Weighted Anderson clusters for the spin-(1, ½, ½) Heisenberg diamond chain with bonds between its nodes

Each cell n ∈ ℤ has spins aₙ, bₙ and cₙ of lengths 1, ½ and ½ (ħ = 1), and

H = Σₙ [aₙ·bₙ + aₙ·cₙ + bₙ·aₙ₊₁ + cₙ·aₙ₊₁ + 2 (bₙ·cₙ + aₙ·aₙ₊₁)].

Bound the ground-state energy per cell, e, by sharing each coupling among its copies in a finite cluster, equally and then optimally.

Gaps come from the printed, rounded bounds.

If the translates of K add up to H, then e is at least K's lowest level. All bounds are verified and rounded outwards. On the consecutive sites a₁, b₁, c₁, a₂, b₂ (written a₁…b₂), equal shares give

K = (1/2) (a₁·b₁ + a₂·b₂) + a₁·c₁ + b₁·a₂ + c₁·a₂ + 2 (b₁·c₁ + a₁·a₂).

The sectors of K begin at −5.6241 for total spin ½ (6 multiplets), −3.746 for 3/2 (7), −0.568 for 5/2 (4) and 4.5 for 7/2 (1). So e ≥ −5.625.

The lowest multiplet has ⟨a₁·b₁⟩ = 0.20 and ⟨a₂·b₂⟩ = −0.29. To first order, moving part of a positive coupling to a copy with a higher mean raises the level. Optimizing and rounding gives

K = a₁·b₁ + a₁·c₁ + b₁·a₂ + c₁·a₂ + 2 b₁·c₁ + 2 a₁·a₂.

The sectors of K begin at −5.5 for total spin ½, −3.5 for 3/2, −0.5 for 5/2 and 4.5 for 7/2. So e ≥ −5.5. These shares leave b₂ out altogether.

Matrix-product states of bond dimension χ give e ≤ −3.49999 (χ = 2), −4.197 (χ = 4), −4.246 (χ = 8) and −4.302 (χ = 16 to 48). For 10 of the 20 clusters tried, picked by their results, the table has the lower bound with equal shares, that level's total spin, and the bound with optimized shares. A gap is the distance to −4.302 as a fraction of |e| ≈ 4.302.

cluster | spins | states | equal shares | total spin | gap | optimized | gap | time
a₁…a₂ | 4 | 36 | −5.5 | 0 | 28% | −5.5 | 28% | 0.01 s
a₁…b₂ | 5 | 72 | −5.625 | ½ | 31% | −5.5 | 28% | 0.01 s
a₁…c₂ | 6 | 144 | −5.5 | 0 | 28% | −5.5 | 28% | 0.02 s
a₁…a₃ | 7 | 432 | −4.5 | 1 | 4.6% | −4.5 | 4.6% | 0.02 s
b₁…c₃ | 8 | 576 | −5.5 | 0 | 28% | −5.5 | 28% | 0.02 s
a₁…b₃ | 8 | 864 | −4.799 | ½ | 12% | −4.50001 | 4.6% | 0.1 s
c₁…a₄ | 8 | 864 | −4.799 | ½ | 12% | −4.50001 | 4.6% | 0.1 s
a₁…c₃ | 9 | 1728 | −4.50001 | 1 | 4.6% | −4.50001 | 4.6% | 0.03 s
a₁…a₄ | 10 | 5184 | −4.598 | 0 | 6.9% | −4.50001 | 4.6% | 2 s
a₁…b₄ | 11 | 10368 | −4.698 | ½ | 9.2% | −4.50001 | 4.6% | 5 s

So −4.5 ≤ e ≤ −4.302. The lower bound comes from the row a₁…a₃, whose shares are listed below. The cluster b₁…c₃, which cuts a₁·b₁, a₁·c₁, a₁·a₂ on the left and b₃·a₄, c₃·a₄, a₃·a₄ on the right, leaves an optimized gap of 1.198, which is 6.1 times the 0.19801 of a₁…b₃, which cuts b₀·a₁, c₀·a₁, a₀·a₁ on the left and a₃·c₃, b₃·a₄, b₃·c₃, a₃·a₄ on the right. On a₁…b₃ optimizing gains 0.29899. With the rest kept equal, reweighting aₙ·bₙ, aₙ·cₙ, bₙ·aₙ₊₁ and cₙ·aₙ₊₁ alone recovers over 99.9% of the unrounded gain; bₙ·cₙ and aₙ·aₙ₊₁ alone, 1% (separate gains need not add up).

On a₁…a₃, the rounded shares below, listed from left to right, prove e ≥ −4.5. At the optimum, some state of the lowest level gives all copies of a term one mean. The means are uncertified.

term | copies' means at equal shares | new shares | common mean at the optimum | trial state
aₙ·bₙ | 0.00, 0.00 | 0.5, 0.5 | 0.000 | 0.000
aₙ·cₙ | 0.00, 0.00 | 0.5, 0.5 | 0.000 | 0.000
bₙ·aₙ₊₁ | 0.00, 0.00 | 0.5, 0.5 | 0.000 | 0.000
cₙ·aₙ₊₁ | 0.00, 0.00 | 0.5, 0.5 | 0.000 | 0.000
bₙ·cₙ | −0.75, −0.75 | 1, 1 | −0.750 | −0.750
aₙ·aₙ₊₁ | −1.50, −1.50 | 1, 1 | −1.500 | −1.401

Periodic rings have the uncertified energies per cell −3.5000 for 3 cells (above [−4.5, −4.302]) and −4.500000 for 4 (at the edge).

With coupling J on bₙ·cₙ and aₙ·aₙ₊₁, the cluster a₁…b₂ has these rounded best shares. The upper bounds use χ ≤ 16.

J | equal-share bound | shares of aₙ·bₙ | e ≥ | e ≤
0.5 | −2.614 | 1, 0 | −2.375 | −2.344
1 | −3.141 | 1, 0 | −2.75 | −2.151
3 | −8.325 | 1, 0 | −8.25 | −6.453
4 | −11.054 | 1, 0 | −11 | −8.604